LiH₃⁵⁺ as an irregular planar cluster: a lower bound from the local energy of a combination of Slater functions

An electron moves around these fixed nuclei, with positions (x, y, z) in bohr:
  1: charge 3 at (−0.01, 0.05, 0)
  2: charge 1 at (0.13, −0.66, 0)
  3: charge 1 at (0.77, −0.24, 0)
  4: charge 1 at (−0.53, −0.31, 0)
E is the ground-state energy. In atomic units, without the constant repulsion between the nuclei, H = −∇²/2 + V, where V is the sum over the nuclei of −(charge)/(distance from the nucleus). Write Δ for ∇².
A variational calculation with many Gaussians gives E ≈ −8.698 (computed). The task is to prove a lower bound without a basis set.

Terms that are alike share a coefficient, and are written as sums:
  Σ is over all the nuclei
  Σ_C is over nucleus 3
  Σ_L is over the pair (1, 2), 0.72 apart
  Σ_N is over the pair (2, 4), 0.75 apart
  Σ_O is over the pair (1, 3), 0.83 apart
Inside a sum, a is the electron's distance from the first nucleus and b from the second. So |∇a| = 1 and Δa = 2/a, and c = ∇a·∇b is the cosine of the angle between the directions to the two nuclei. Also r² = x² + y² + z².

For a positive function P, which may have cusps but no kink across a surface, the local energy of φ = P is
  W = Hφ/φ = V − ΔP/(2P).
For any state ψ, integration by parts gives ⟨ψ|H − W|ψ⟩ = ∫|∇ψ − ψ∇φ/φ|²/2 ≥ 0, so E ≥ inf W (Barta's inequality). If P is a linear combination of fixed functions, W ≥ a given bound is one linear constraint on the coefficients for each point, so the best bound comes from linear programs, and needs no integrals. Only a few constraints are active. Adding a multiple of f to P changes W at the rate ((V − W)f − Δf/2)/P. The sum of these rates, weighted by the active constraints' Lagrange multipliers, is the rate at which the best bound starts to change, so it gives the coefficient's sign. The exception is an f that outgrows P far away, as a negative coefficient would then make P negative. Limits are for ε → 0⁺. Where W diverges, the constraint is that its leading coefficient is not negative, and the rates are those of that coefficient. The rates use the printed coefficients. Multipliers and optimized values are only computed. The multipliers add up to 1, apart from those where W diverges, and negligible ones are left out. “Proved” means that P > 0 and W ≥ the bound were verified for all configurations by interval arithmetic on boxes, with 1/r as a coordinate far away, and with each pole bounded through its coefficient. Proved bounds are rounded down, and the gaps and their percentages come from the bounds and E as printed.

Far away, W tends to −k²/2 if P falls off as exp(−kr), so the bound can only approach E if k ≤ √(−2E) ≈ 4.17. Start with equal orbitals on all the nuclei, P = Σ(exp(−4a)). At a nucleus, W has a pole with coefficient 4/P minus the charge. For one nucleus of each kind:
  nucleus 1: P ≈ 1.171, coefficient 0.416
  nucleus 2: P ≈ 1.152, coefficient 2.472
  nucleus 3: P ≈ 1.088, coefficient 2.676
  nucleus 4: P ≈ 1.136, coefficient 2.521
No pole is negative, and E ≥ −13.1 is proved, which leaves a gap of 4.4 to the computed E. W is lowest at (−0.01, −0.2, 0), 0.25 from nucleus 1, which is constraint (1).

Each new term comes from a scan of simple ones, with exponents and constants sized from the variational calculation. Every candidate in turn is added, with all the coefficients roughly optimized, and is set aside if that fails or makes them very large. One of the rest is picked by how close its bound comes to the computed E, with a penalty for a long formula. The other candidates shown are sampled afterwards, favouring those that gain, but leaving out any that beat it or nearly tie. Pairs of the candidates shown are tried too, though some may be skipped. A pair is kept only if it looks clearly better than those tried that include the term picked and have no tiny coefficient. The search also tries dropping a term that it added earlier. These tries are reported only when they are adopted.

Round 1. About 180 candidates are tried for a term βf, including these:
  f = Σ_C(a³ exp(−4a)), Δf = Σ_C((12a − 32a² + 16a³) exp(−4a)). It outgrows P far away, so β ≥ 0.
  f = x² exp(−6√(0.5 + r²)), Δf = (2 + 36r²x²/(0.5 + r²) + 6r²x²/((0.5 + r²)√(0.5 + r²)) − 42x²/√(0.5 + r²)) exp(−6√(0.5 + r²)).
  f = x² exp(−4√(0.5 + r²))/(0.5 + r²), Δf = (2/(0.5 + r²) − 28x²/((0.5 + r²)√(0.5 + r²)) − 14x²/(0.5 + r²)² + 16r²x²/(0.5 + r²)² + 20r²x²/((0.5 + r²)²√(0.5 + r²)) + 8r²x²/(0.5 + r²)³) exp(−4√(0.5 + r²)).
  f = Σ_O((a + b)² exp(−2a − 2b)), Δf = Σ_O((4(a + b)/a − 4(a + b)²/a + 4(a + b)/b − 4(a + b)²/b + 4(1 + c) − 16(1 + c)(a + b) + 8(1 + c)(a + b)²) exp(−2a − 2b)). It outgrows P far away, so β ≥ 0.
  f = Σ_L(exp(−3.2a − 0.8b)), Δf = Σ_L((−6.4/a − 1.6/b + 0.64(17 + 8c)) exp(−3.2a − 0.8b)).
With all the coefficients optimized again:
  f | rate at (1) | best β | bound
  Σ_C(a³ exp(−4a)) | −0.046 | no gain (meaning under about 1% of what is left to gain)
  x² exp(−6√(0.5 + r²)) | −0.018 | −21 | −12.7
  x² exp(−4√(0.5 + r²))/(0.5 + r²) | −0.14 | −2.4 | −12.8
  Σ_O((a + b)² exp(−2a − 2b)) | −0.41 | no gain
  Σ_L(exp(−3.2a − 0.8b)) | 3.3 | 7.5 | −10.2
Keep Σ_L(exp(−3.2a − 0.8b)), so that P = Σ(exp(−4a)) + β Σ_L(exp(−3.2a − 0.8b)).
With β = 8, E ≥ −10.25 is proved, which leaves a gap of 1.6.
At the optimum, the active constraint is:
  (1) (−0.37, −0.03, 0), 0.32 from nucleus 4: multiplier 1

Round 2. About 180 candidates are tried for a term γf, including these:
  f = Σ_N(exp(−2a − 4b)), Δf = Σ_N((−4/a − 8/b + 20 + 16c) exp(−2a − 4b)).
  f = Σ_N(exp(−2a − 2b)/(a + b)), Δf = Σ_N((−4/(a(a + b)) − 4/(b(a + b)) + 8(1 + c)/(a + b) − 2/(a(a + b)²) − 2/(b(a + b)²) + 8(1 + c)/(a + b)² + 4(1 + c)/(a + b)³) exp(−2a − 2b)).
  f = Σ_L((a + b) exp(−2a − 2b)), Δf = Σ_L((2/a + 2/b − 16 − 4a/b − 4b/a + 8a + 8b − 8c + 8ac + 8bc) exp(−2a − 2b)). It outgrows P far away, so γ ≥ 0.
  f = Σ_N((a − b)² exp(−2a − 2b)), Δf = Σ_N((4(a − b)/a − 4(a − b)²/a − 4(a − b)/b − 4(a − b)²/b + 4(1 − c) + 8(1 + c)(a − b)²) exp(−2a − 2b)).
  f = exp(−6√(0.5 + r²)), Δf = (36r²/(0.5 + r²) + 6r²/((0.5 + r²)√(0.5 + r²)) − 18/√(0.5 + r²)) exp(−6√(0.5 + r²)).
  f = Σ_C(exp(−6a)), Δf = Σ_C((36 − 12/a) exp(−6a)).
With all the coefficients optimized again:
  f | rate at (1) | best γ | bound
  Σ_N(exp(−2a − 4b)) | −0.035 | no gain
  Σ_N(exp(−2a − 2b)/(a + b)) | −0.16 | −0.20 | −10.21
  Σ_L((a + b) exp(−2a − 2b)) | 0.036 | 3.1 | −10.18
  Σ_N((a − b)² exp(−2a − 2b)) | 0.032 | 1.3 | −10.20
  exp(−6√(0.5 + r²)) | 0.016 | 23 | −9.85
  Σ_C(exp(−6a)) | −0.0082 | no gain
Keep exp(−6√(0.5 + r²)), so that P = Σ(exp(−4a)) + β Σ_L(exp(−3.2a − 0.8b)) + γ exp(−6√(0.5 + r²)).
With γ = 23 and β = 6, E ≥ −9.87 is proved, which leaves a gap of 1.2.

Round 3. About 180 candidates are tried for a term δf, including these:
  f = Σ_L(exp(−4a)/(1 + b)), Δf = Σ_L((−8/(a(1 + b)) + 16/(1 + b) − 2/(b(1 + b)²) + 8c/(1 + b)² + 2/(1 + b)³) exp(−4a)).
  f = Σ_L(exp(−2a − 2b)/(a + b)), Δf = Σ_L((−4/(a(a + b)) − 4/(b(a + b)) + 8(1 + c)/(a + b) − 2/(a(a + b)²) − 2/(b(a + b)²) + 8(1 + c)/(a + b)² + 4(1 + c)/(a + b)³) exp(−2a − 2b)).
  f = Σ_L(b exp(−4a)), Δf = Σ_L((2/b − 8b/a + 16b − 8c) exp(−4a)). It outgrows P far away, so δ ≥ 0.
  f = Σ_L(a² exp(−4b)), Δf = Σ_L((6 − 8a²/b + 16a² − 16ac) exp(−4b)). It outgrows P far away, so δ ≥ 0.
  f = x² exp(−6√(0.2 + r²)), Δf = (2 + 36r²x²/(0.2 + r²) + 6r²x²/((0.2 + r²)√(0.2 + r²)) − 42x²/√(0.2 + r²)) exp(−6√(0.2 + r²)).
With all the coefficients optimized again:
  f | best δ | bound
  Σ_L(exp(−4a)/(1 + b)) | 0.71 | −9.80
  Σ_L(exp(−2a − 2b)/(a + b)) | −0.79 | −9.66
  Σ_L(b exp(−4a)) | 0.60 | −9.78
  Σ_L(a² exp(−4b)) | no gain
  x² exp(−6√(0.2 + r²)) | 9.7 | −9.69
Keep Σ_L(exp(−2a − 2b)/(a + b)), so that P = Σ(exp(−4a)) + β Σ_L(exp(−3.2a − 0.8b)) + γ exp(−6√(0.5 + r²)) + δ Σ_L(exp(−2a − 2b)/(a + b)).
With δ = −0.8, γ = 26 and β = 6.5, E ≥ −9.67 is proved, which leaves a gap of 0.97.

So far, P = Σ(exp(−4a)) + 6.5 Σ_L(exp(−3.2a − 0.8b)) + 26 exp(−6√(0.5 + r²)) − 0.8 Σ_L(exp(−2a − 2b)/(a + b))
gives E ≥ −9.67. The gap is 11% of the binding energy, −E.

The search went further, and tried other values of k. Those steps are left out, as each gained little or was not proved, but they did lead to a better bound. The best one proved is E ≥ −9.49, which leaves a gap of 0.79, and comes from
  P = Σ(exp(−4a)) + 10 Σ_L(exp(−3.2a − 0.8b)) + 20 exp(−6√(0.5 + r²)) − Σ_L(exp(−2a − 2b)/(a + b)) + 2x² exp(−4√(0.2 + r²))/(0.2 + r²) + 4y² exp(−6√(0.2 + r²)).